An electron in a hard sphere with an axial octupole

In atomic units and without spin, H = ½p² + 4(2z³ − 3x²z − 3y²z) in the continuum ball r < 1, with ψ = 0 at its wall. Enclose E, the lowest level with L_z = 1. Levels are counted within that sector.

Bounds are rounded outwards (lower ones and floors down, upper ones up). Gaps come from the printed numbers.

Split off U = 4(2z³ − 3x²z − 3y²z), which is at least −8 in the ball. The rest separates, and local energies bound its first levels:
level | orbital | at least | with U = −8
1 | 2p | 10.09 | 2.09
2 | 3d | 16.60 | 8.60
3 | 4f | 24.41 | 16.41
4 | 3p | 29.83 | 21.83

Try f = r(1 − r)Y(1, 1), where Y(ℓ, m) are normalized spherical harmonics with Condon–Shortley signs.
  (2z³ − 3x²z − 3y²z)Y(1, 1) = r³[−(6√5/35)Y(2, 1) + (2√30/21)Y(4, 1)], and ⟨r³⟩ = 7/24.
With ⟨½p²⟩ = 21/2, E ≤ 10.5, and the variance is 30.57. Temple's bound E ≥ ⟨H⟩ − variance/(ρ − ⟨H⟩) needs a floor ρ under level 2 but above ⟨H⟩, and 8.60 is too low.

To raise it, replace U by sU − 8(1 − s), so that every level rises with s. A floor ρ for one level then stays valid at larger s. There, each negative root of (H − ρ)v = μ(H − ρ)²v in a basis gives a floor ρ + 1/μ for one of the levels below (Lehmann). With 105 polynomials, and each s chosen beforehand from their Ritz values:
s | floor used | new floors, from level 1 | seconds, given the matrices
0.6 | 21.83 for level 4 | 6.87, 13.40, 21.20 | 0.005
1 | 21.20 for level 3 | 10.04, 16.59 | 0.005
With ρ = 16.59 as the floor for level 2, the single function f gives about 10.500 − 30.57/6.09, so E ≥ 5.4. Two orthogonal functions, each normalized, do better:
function | row of H | row of H² | coefficient
r(1 − r)Y(1, 1) | 10.5000, 2.7111 | 140.821, 217.704 | 20
r(1 − r)(r − 5/8)Y(1, 1) | 2.7111, 32.7000 | 217.704, 1597.167 | −3
That mixture has ⟨H⟩ ≈ 4168.968/409 ≈ 10.1931, ⟨H²⟩ ≈ 44578.423/409 ≈ 108.994 and variance 5.09, so 9.39 ≤ E ≤ 10.20.

Lehmann's lower bound is Temple's for the best mixture. Here it and Ritz's upper bound use polynomials in r, x, y and z that vanish at the wall, and Δ ≈ 6.55 is the distance to level 2.
degree | functions | Lehmann from 16.59 | Ritz | gap/Δ | seconds, given the matrices
2 | 1 | 5.4 | 10.6 | 0.79 | 0.004
3 | 3 | 9.42 | 10.15 | 0.11 | 0.004
4 | 6 | 9.96 | 10.07 | 0.017 | 0.004
5 | 10 | 10.017 | 10.054 | 0.0056 | 0.004
6 | 15 | 10.04942 | 10.04998 | 8.5e-5 | 0.004
8 | 28 | 10.049853 | 10.049934 | 1.2e-5 | 0.005
10 | 45 | 10.04992995 | 10.04993024 | 4.4e-8 | 0.006
The first floor, 8.60, is below E itself.

The best function has ⟨2z³ − 3x²z − 3y²z⟩ ≈ −0.0227 (f has 0), and its largest weights are 0.99508 on Y(1, 1), 0.00420 on Y(2, 1), 7.1e-4 on Y(4, 1), 1.6e-6 on Y(5, 1) and 2.5e-7 on Y(7, 1) (uncertified).

Scaling the applied field:
factor | steps in s | level 2's floor before | after | lower | upper
0.1 | 1 | 15.80 | 16.60 | 10.0949 | 10.0950
0.3 | 1 | 14.20 | 16.60 | 10.0912 | 10.0913
0.7 | 1 | 11.00 | 16.60 | 10.0730 | 10.0731
1 | 2 | 8.60 | 16.59 | 10.0499 | 10.0500
1.3 | 2 | 6.20 | 16.59 | 10.0186 | 10.0187